Quantum Max Cut on a graph with 7 vertices and 9 edges

On 7 qubits, hᵢⱼ = (1 − SWAPᵢⱼ)/2 projects on a singlet. Bound the top eigenvalue λ of Σ hᵢⱼ over the 9 edges 1–2, 1–4, 2–3, 3–4, 3–6, 4–5, 5–6, 5–7, 6–7.

Bounds are rounded outwards (lower ones down, upper ones up). Percentages come from the printed bounds, and the share of λ that the matching achieves is rounded down.

Any state's score bounds λ from below. A maximum cut, {1,3,5,7} | {2,4,6}, misses 5–7, and scores 8/2 as a product state. Singlets on the matching 1–4, 3–6, 5–7 leave 1/4 on the other edges, and score 3 + 6/4 = 4.5.

From above, a star of d edges has Σh ≤ (d+1)/2, so the positive parts of 2⟨h⟩ − 1 form a fractional matching. Its dual, yᵢ + yⱼ ≥ 1 with y = 1/2 on every vertex, gives λ ≤ (9 + 3.5)/2 = 6.25.

Squares of Hermitian operators are nonnegative, and expand by h² = h and {hᵢⱼ, hᵢₖ} = (hᵢⱼ + hᵢₖ − hⱼₖ)/2. Images are under (1 2)(3 4)(5 6).
  (7 − 6h₁₂ − 3h₁₄)² = 49 − 39h₁₂ − 24h₁₄ − 9h₂₄, weight 2, 2 images
  (7 − 3h₁₄ − 2h₃₄ − 5h₄₅)² = 49 − 22.5h₁₄ − 16h₃₄ − 32.5h₄₅ − 3h₁₃ − 7.5h₁₅ − 5h₃₅, weight 5, 2 images
  (3 − 2(h₅₆ + h₅₇ + h₆₇))² = 9 − 6(h₅₆ + h₅₇ + h₆₇), weight 27
The weighted sum is ≥ 0, with constant 2×2×49 + 2×5×49 + 27×9 = 929. Dropping non-edges, each coefficient of −h should reach 162:
  1–2: 2×2×39 = 156, short by 6
  1–4, 2–3: 2×24 + 5×22.5 = 160.5, short by 1.5 each
  3–4: 2×5×16 = 160, short by 2
  3–6, 4–5: 5×32.5 = 162.5
  5–6: 27×6 = 162
  5–7, 6–7: 27×6 = 162
Since h ≤ 1, λ ≤ (929 + 11)/162 < 5.8025.

Diagonalization certifies 5.44366 ≤ λ ≤ 5.44367. Measured from the lower end, the stars are 15% off and these squares 6.6%. At level k of a hierarchy, a semidefinite program finds the best sum of squares of degree-k polynomials in Paulis or swaps:
  Pauli level 1 (12 moments): λ ≤ 7.7721, 43% off
  swap level 1 (69 moments): λ ≤ 5.5305, 1.6% off
  Pauli level 2 (69 moments): λ ≤ 5.4837, 0.74% off
  swap level 2 (125 moments, 0.7 s): λ ≤ 5.44367, <0.001% off

Uncertified ⟨h⟩ at swap level 1 (in brackets, the top eigenstate), for one edge of each symmetry class: 0.79 (0.82) on 1–2, 0.65 (0.62) on 1–4, 0.60 (0.62) on 3–4, 0.70 (0.69) on 3–6, 0.57 (0.73) on 5–6, 0.44 (0.33) on 5–7. The relaxation puts 7.629 on the 21 pairs within {1…7}, where a total spin ≥ 1/2 allows (7 − 1)(7 + 3)/8 = 7.5. That constraint alone gives 5.4949, closing 41% of the gap.

Total spin 7/2 scores 0. For each lower total spin S, the top eigenvalue, and its bound from swap level 1 with ⟨hS²⟩ = S(S+1)⟨h⟩ imposed:
  S = 5/2, irrep [6,1], dimension 7 − 1 = 6: x/2 ≈ 2.623, where x³ − 11x² + 38x − 41 = 0; bound 2.624
  S = 3/2, irrep [5,2], dimension 21 − 7 = 14: 4.434; bound 4.485
  S = 1/2, irrep [4,3], dimension 35 − 21 = 14: 5.444; bound 5.492
Only S = 1/2 has a bound reaching λ.

By the printed squares alone, the matching achieves 4.5/5.8025 ≥ 77.5% of λ.